Frustrating spins 1 on a 5-site fragment of the face-centred cubic lattice

All 5 sites have spin s = 1. H = Σ J Sᵢ·Sⱼ over 5 bonds:
J = 3 on 1–3, 2–4, 4–5
J = 1 on 3–4
J = x on 1–4
As x rises from 0, bound the first point x* at which the ground state's total spin changes.

Bounds are rounded outwards (lower ones down, upper ones up), and the intercepts and slopes of the states' lines are rounded up.

Write H = A + xB. For x ≤ 0, Lieb–Mattis applies to the sublattices {1,4} and {2,3,5}, of spins 2×1 = 2 and 3×1 = 3, so S = 1. Let E be the lowest energy with S = 1, and F that of the other 5 sectors. Certified diagonalization (<0.1 s) gives, at x = 0:
S | multiplets | energy ≥ | slope ⟨B⟩ ≤
0 | 6 | −12.234 | 0.431
1 | 15 | −15.227 | 0.421
2 | 15 | −12.536 | 0.099
3 | 10 | −7.068 | 0.138
4 | 4 | 0.151 | 0.434
The one sector left out has energy ≥ 9.999.

Split B into solvable pieces:
  S₁·S₄ ≥ −1×(1 + 1) = −2
So B ≥ −2. By Weyl, F ≥ −12.536 − 2x while E's state at x = 0 gives E ≤ −15.226 + 0.421x, so x* ≥ 2.69/2.421 ≥ 1.11.

E and F are concave, so they lie above their chords and below their states' lines ⟨A⟩ + x⟨B⟩. The spin holds while one of E's lines is under F's chords, and has changed once one of F's lines is under E's chords.
x = 2: E ≥ −15.26 with line −14.232 − 0.513x, and F ≥ −13.39 (S = 2) with line −11.627 − 0.881x.
  [0, 2] is safe: at worst, where two of E's lines meet at 0.994/0.934, −14.777 < −12.991.

So S = 1 for every x up to 2, and x* is larger, if it exists. Classical spins start to cant near 0.750. Further diagonalization finds a ground state with S = 1 at x = 3, 5 and 10.